Five strictly correlated electrons in a power-law cloud with a dome-shaped core

In continuous three-dimensional space, five electrons have a density ρ that is the sum of a part ∝ (1 − r²/4)² for r < 2, holding 1.5, and a part ∝ (1 + r²/100)⁻⁵, holding 3.5. Pairs at distance d repel with w = 1/d. V is the least mean repulsion of any plan, a joint distribution of the 5 positions with density ρ.

Bounds on V are rounded outwards (lower ones down, upper ones up), and percentages come from the printed numbers unless stated otherwise. Each ⟨1/r⟩_k is rounded up.

A simple plan puts electron k in the k-th concentric shell of unit charge, in a random direction. By Newton's theorem it sees the inner ones as central charges, so V ≤ Σ(k − 1)⟨1/r⟩_k ≤ 1·0.562 + 2·0.230 + 3·0.150 + 4·0.0936 ≤ 1.85.

Upper bounds. The mean number N(r) within r is 1, 2, … at r = 1.26, 3.29, 5.55, 8.13. Cut ρ into 2000 thin shells of equal weight, deal them into 400 equally likely configurations, optimize each one's angles and rotate it at random. Placing electrons at N(r) = t, 1 + t, 2 + t, … for 0 < t < 1 gives V ≤ 1.53307, the zigzag t, 2 − t, 2 + t, 4 − t, 4 + t gives 1.49005, and annealing the deal gives 1.48827 (4 s).

Lower bounds. Suppose w ≥ g = u(r) + u(r′) + Σ_{l≤L} K_l(r, r′) P_l(cos θ) at all radii and mutual angles θ, where each kernel K_l is positive semidefinite. Summed over all pairs and self-pairs, its term is a sum of squared multipole moments, which average at least those of ρ (zero for l > 0). So V ≥ 4∫ρu + ½∬ρρK₀ − ½Σ∫ρK_l(r, r). A semidefinite program finds g in 18 radial splines, and interval arithmetic checks it everywhere, lowering it slightly where needed. Gaps to the best plan are relative to its repulsion:
L | unknowns | V ≥ | gap | time | g at r = r′ = 4.5
0 | 171 | 1.33218 | 10% | 5 s | 0.111
1 | 342 | 1.48736 | 0.061% | 9 s | 0.149 + 0.042 cos θ
2 | 513 | no gain | 0.061% | 12 s | 0.149 + 0.042 cos θ
3 | 684 | 1.48737 | 0.060% | 12 s | 0.149 + 0.042 cos θ
4 | 855 | no gain | 0.060% | 16 s | 0.149 + 0.042 cos θ
Terms of g under 0.0005 in size are left out.

So 1.48737 ≤ V ≤ 1.48827. What follows is uncertified. In the best plan, multipole fluctuations account for 6% of the unrounded gap (l = 0), 8% (l = 1) and 4% (l = 3). The rest is any other l, w − g on the plan's pairs, and discretization.

The bound's derivative approximates the Kantorovich potential v = δV/δρ; a trap −v would balance the repulsion. The last three columns are averages over the best plan, for an electron at r and for the count within r:
r | N(r) | ρ | v − v(13) | r² × outward force | distance to nearest neighbour | count's variance
0.65 | 0.20 | 0.16 | 0.891 | 0.04 | 3.2 | 0.16
0.99 | 0.60 | 0.12 | 0.845 | 0.16 | 2.5 | 0.24
1.3 | 1.07 | 0.069 | 0.794 | 0.29 | 2.5 | 0.06
1.7 | 1.52 | 0.019 | 0.723 | 0.51 | 2.6 | 0.25
3.4 | 2.04 | 0.0026 | 0.476 | 1.38 | 3.7 | 0.13
4.5 | 2.51 | 0.0018 | 0.361 | 1.85 | 4.5 | 0.50
5.5 | 2.98 | 0.0012 | 0.281 | 2.16 | 5.6 | 0.29
6.6 | 3.46 | 0.00074 | 0.211 | 2.42 | 6.4 | 0.25
7.9 | 3.93 | 0.00040 | 0.148 | 2.67 | 7.9 | 0.07
9.8 | 4.40 | 0.00016 | 0.0790 | 2.95 | 9.8 | 0.24
13 | 4.79 | 3.2×10⁻⁵ | 0 | 3.32 | 13 | 0.17

How closely the rounded series for g follow w at r = r′ = 4.5:
θ | w | L = 1 | L = 2 | L = 4
15° | 0.851 | 0.190 | 0.190 | 0.190
30° | 0.429 | 0.185 | 0.185 | 0.185
45° | 0.290 | 0.179 | 0.179 | 0.179
60° | 0.222 | 0.170 | 0.170 | 0.170
75° | 0.183 | 0.160 | 0.160 | 0.160
90° | 0.157 | 0.149 | 0.149 | 0.149
105° | 0.140 | 0.138 | 0.138 | 0.138
120° | 0.128 | 0.128 | 0.128 | 0.128
150° | 0.115 | 0.113 | 0.113 | 0.113
180° | 0.111 | 0.107 | 0.107 | 0.107

Each program's dual is a relaxed pair distribution. In any plan 5 + 2⟨Σ_{i<j} P_l(cos θ)⟩ is a mean square, but these distributions need to keep it nonnegative only for l ≤ L:
l | L = 1 | L = 2 | L = 4 | plan
1 | 0.4 | 0.4 | 0.4 | 0.5
2 | 0.4 | 0.4 | 0.4 | 0.3
3 | 7 | 6 | 7 | 7
4 | 8 | 8 | 8 | 7
5 | 2.5 | 2.4 | 2.5 | 3
6 | 7 | 7 | 7 | 6

Some of the plan's configurations, as radii and angles from the outermost, with their repulsion before rounding:
15 at 0°, 4.4 at 110°, 4.3 at 109°, 2.8 at 89°, 0.51 at 54°: repulsion 1.48
12 at 0°, 6.6 at 123°, 3.9 at 107°, 2.2 at 86°, 0.75 at 77°: repulsion 1.48
11 at 0°, 5.8 at 117°, 5.6 at 116°, 1.6 at 84°, 0.92 at 85°: repulsion 1.50
9.6 at 0°, 6.2 at 118°, 5.7 at 117°, 1.5 at 86°, 1.1 at 85°: repulsion 1.50
8.8 at 0°, 7.1 at 120°, 5.4 at 118°, 1.3 at 87°, 1.2 at 86°: repulsion 1.50